Sobolev-type inequalities for a cubic-plus-quartic potential on the line

(a) A particle on the line has H = −d²/dx² + V with V = 4x⁴ + 2|x|³ (ħ²/2m = 1). E₀ is its lowest energy. Bound E₀ from below by integrals over the classically allowed region.
(b) E₀ is its lowest energy among odd states. The rest is as in (a).

Bounds are rounded outwards (lower ones down, upper ones up), and integrals are rounded up. Gaps and percentages come from the rounded numbers as printed.

(a) The ground state has no node, so work among even states. By symmetry all formulas are written for x > 0.

On the line, a well −v binds with energy at most κ², where κ^(2p − 1) = Cₚ∫vᵖ, C₁ = 1/2, C₂ = 3/16 and C₃ = 5/36 (Keller's sharp form of Sobolev's inequality). V increases, so with μ = V(R) it is at least μ − v, where v = μ − V on |x| < R and 0 elsewhere.

With x = Rs, μ − V = a(1 − s⁴) + b(1 − s³), where a = 4R⁴ and b = 2R³. With Iₚ = ∫vᵖ over (0, R), E₀ ≥ μ − (2CₚIₚ)^(2/(2p − 1)).

I₁ = R(4a/5 + 3b/4) = 16R⁵/5 + 3R⁴/2. At R = 0.7, with each term rounded up, that is at most 0.5379 + 0.3602 = 0.8981, so E₀ ≥ 4·0.7⁴ + 2·0.7³ − (0.8981)² > 0.839.

I₂ = R(32a²/45 + 27ab/20 + 9b²/14) = 512R⁹/45 + 54R⁸/5 + 18R⁷/7. At R = 0.9, with each term rounded up, that is at most 4.41 + 4.65 + 1.23 = 10.29, so E₀ ≥ 4·0.9⁴ + 2·0.9³ − ((3/8)·10.29)^(2/3) > 1.622.

I₃ = R(128a³/195 + 113a²b/60 + 2781ab²/1540 + 81b³/140) = 8192R¹³/195 + 904R¹²/15 + 11124R¹¹/385 + 162R¹⁰/35. At R = 1.1, with each term rounded up, that is at most 145.1 + 189.2 + 82.5 + 12.1 = 428.9, so E₀ ≥ 4·1.1⁴ + 2·1.1³ − ((5/18)·428.9)^(2/5) > 1.751.

Upper bound. The mean energy of any trial state is at least E₀. The state ψ = e^(−a²x²/2) has ⟨xⁿ⁺²⟩/⟨xⁿ⟩ = (n + 1)/(2a²) and ⟨x⟩ = 1/(√π·a), and kinetic energy a²/2. So ⟨H⟩ = a²/2 + 3/a⁴ + 2/(√π·a³), which has a minimum near a = 1.61, and a = 5/3 gives E₀ ≤ 25/18 + 243/625 + 54/(125√π) < 2.022.

So 1.751 ≤ E₀ ≤ 2.022, a gap of 14% of the zero-point energy. Numerically (uncertified) E₀ ≈ 1.9843. On the same scale the lower bounds 0.839, 1.622 and 1.751 miss it by 58%, 18% and 12%, and the upper by 1.9%.

(b) Writing ψ = xf(|x|) makes f a radial function in 3 dimensions, with ∇²f = f″ + 2f′/x and weight x². Below, x stands for |x|.

In the variable ln x, H ≥ μ says that the well x²(μ − V) binds with κ ≤ 1/2. V increases, so for μ = V(R) it is enough that Cₚ∫x^(2p − 1)(μ − V)ᵖ dx over (0, R) is at most (1/2)^(2p − 1).

With x = Rs, μ − V = a(1 − s⁴) + b(1 − s³), where a = 4R⁴ and b = 2R³. Let Iₚ = ∫x^(2p − 1)(μ − V)ᵖ over (0, R).

I₁ = R²(a/3 + 3b/10) = 4R⁶/3 + 3R⁵/5. At R = 0.89, with each term rounded up, that is at most 0.6627 + 0.3351 = 0.9978, within the allowed 1, so E₀ ≥ 4·0.89⁴ + 2·0.89³ > 3.91.

I₂ = R⁴(a²/12 + 45ab/308 + 9b²/140) = 4R¹²/3 + 90R¹¹/77 + 9R¹⁰/35. At R = 0.88, with each term rounded up, that is at most 0.2876 + 0.2865 + 0.0717 = 0.6458, within the allowed 2/3, so E₀ ≥ 4·0.88⁴ + 2·0.88³ > 3.76.

I₃ = R⁶(8a³/315 + 1532a²b/23205 + 179ab²/3120 + b³/60) = 512R¹⁸/315 + 49024R¹⁷/23205 + 179R¹⁶/195 + 2R¹⁵/15. At R = 0.8, with each term rounded up, that is at most 0.0293 + 0.0476 + 0.0259 + 0.0047 = 0.1075, within the allowed 9/40, so E₀ ≥ 4·0.8⁴ + 2·0.8³ = 1664/625 > 2.66.

Upper bound. The state f = e^(−a²x²/2) has ⟨xⁿ⁺²⟩/⟨xⁿ⟩ = (n + 3)/(2a²) and ⟨x⟩ = 2/(√π·a), and kinetic energy 3a²/2. So ⟨H⟩ = 3a²/2 + 15/a⁴ + 8/(√π·a³), which has a minimum near a = 1.74, and a = 7/4 gives E₀ ≤ 147/32 + 3840/2401 + 512/(343√π) < 7.04.

So 3.91 ≤ E₀ ≤ 7.04, a gap of 45% of the height above the bottom of the well. Numerically (uncertified) E₀ ≈ 6.970. On the same scale the lower bounds 3.91, 3.76 and 2.66 miss it by 44%, 46% and 62%, and the upper by 1.0%.